Is there a gap in a qutrit chain with the moves 01 ↔ 22 and 10 ↔ 21?

Each site of an infinite chain has the states |0⟩, |1⟩, |2⟩, and H = Σhᵢ, where hᵢ acts on 2 consecutive sites as P₁ + P₂ + P₃, with orthogonal projectors on
P₁: 2|01⟩ − |22⟩
P₂: |10⟩ − |21⟩
P₃: the span of |11⟩, |12⟩
Bound Δ, the infimum of the positive spectrum over all finite defects and domain walls between zero-energy states.

All bounds are rounded outwards (lower ones down, upper ones up). The percentage width comes from the printed bounds, as does the percentage after “at least”, which is rounded down.

Up to period 3, the repeating patterns on which no term acts are 0, 02 and 002.

Upper bounds. H maps a finite defect in such patterns only to other shapes and positions of it, and any positive level among these is at least Δ. A search of hundreds of defects for low levels gave these examples:
- …000 102 000…, …000 212 000… and …000 2202 000… form a closed class, which stays in place. On it 10H = [[13,−5,−4], [−5,15,0], [−4,0,2]]. Here the lowest level is (10 − 3√10)/10 ≤ 0.05132.
- …000 112 000…, …000 2212 000…, …000 2102 000…, …000 1002 000… and …000 22002 000… form a closed class, which stays in place. On it 10H = [[28,−4,0,0,0], [−4,17,−5,0,0], [0,−5,10,−5,0], [0,0,−5,13,−4], [0,0,0,−4,2]]. Here the lowest level is at most 0.03313.
- …000 1010112 000… belongs to a closed class of 43 shapes, which stays in place. Here the lowest level is at most 0.02375.

On 3 sites, h₁+h₂ splits the strings on which it acts into connected classes:
001 022: [[4,−2], [−2,1]]/5, eigenvalues 0, 1
010 021 220: [[13,−5,−4], [−5,5,0], [−4,0,2]]/10, characteristic polynomial x(5x² − 10x + 3), eigenvalues 0, (5 − √10)/5, (5 + √10)/5
011 100 210 221: [[18,0,0,−4], [0,5,−5,0], [0,−5,10,−5], [−4,0,−5,7]]/10, characteristic polynomial 20x⁴ − 80x³ + 97x² − 34x + 1, eigenvalues 0.0323, 0.538, 1.46, 1.97
012 201 222: [[9,0,−2], [0,4,−2], [−2,−2,2]]/5, characteristic polynomial (x − 1)(25x² − 50x + 4), eigenvalues (5 − √21)/5, 1, (5 + √21)/5
101 122 211: [[13,−4,−5], [−4,12,0], [−5,0,15]]/10, characteristic polynomial (x − 2)(10x² − 20x + 9), eigenvalues (10 − √10)/10, (10 + √10)/10, 2
102 212: [[1,−1], [−1,3]]/2, characteristic polynomial 2x² − 4x + 1, eigenvalues (2 − √2)/2, (2 + √2)/2
110 121: [[3,−1], [−1,3]]/2, eigenvalues 1, 2
111 (and 1 more with this spectrum): 2
120: 1

Lower bounds. Let εₘ be the least nonzero level of m consecutive terms with open ends. Terms more than 1 apart commute, so their products are ≥ 0, and ‖h‖ ≤ 1. Squaring the block and adding its translates, as Knabe did, then gives Δ ≥ (mεₘ − 1)/(m − 1), which no length below makes positive. More flexibly, a semidefinite program makes Σᵢⱼhᵢhⱼ/(m − |i − j|) − γΣhᵢ/m + Y⊗1 − 1⊗Y ≥ 0 on the block, where Y acts on the excited states of m − 1 terms, within each class of strings that they connect. Over all translates Y cancels and only distant products are missing, so H² ≥ γH and Δ ≥ γ.
m | largest matrix | εₘ ≥ | in the class of | unknowns in Y | γ | seconds
2 | 4 | 0.0323 | 011 | 4 | fails (≈ −0.21) | 0.03
3 | 7 | 0.0117 | 0011 | 35 | fails (≈ −0.019) | 0.06
4 | 13 | 0.0117 | 00011 | 182 | 0.0191 | 0.3
5 | 23 | 0.0117 | 000011 | 884 | 0.02298 | 1
6 | 42 | 0.0117 | 0000011 | 4299 | 0.02361 | 23
7 | 75 | 0.0117 | 00000011 | – | not run | 0.5
8 | 136 | 0.0117 | 000000011 | – | not run | 2

What mattered at m = 5. Each version of that inequality is limited by a worst block state (uncertified), whose products at distance 0, 1, … add up to about the best γ, in units of its energy. With Y = 0 it has ≈0, ≈0, 4, 50, 46% of its energy on successive terms (averaged over degenerate states), whereas Y forces equal shares.
version | % of its energy in the leading parts of h | products by distance | γ
Y = 0 | P₁: 44, P₃: 33, P₂: 23 | 1.000, −1.235, ≈0, ≈0, ≈0 | none
no products beyond distance 1 | P₂: 61, P₁: 23, P₃: 16 | 1.000, −1.068 | none
full | P₂: 68, P₁: 23, P₃: 9 | 1.0000, −1.0321, 0.0434, 0.0097, 0.0020 | 0.02298

So 0.02361 ≤ Δ ≤ 0.02375, a width of 0.59% of the upper bound. The level ε₈ ≤ 0.0118, with ≈0, ≈0, ≈0, ≈0, ≈0, 4, 50, 46% of its energy on successive terms (averaged over its degenerate states), lies at least 50% below Δ: the ends put it inside the bulk gap.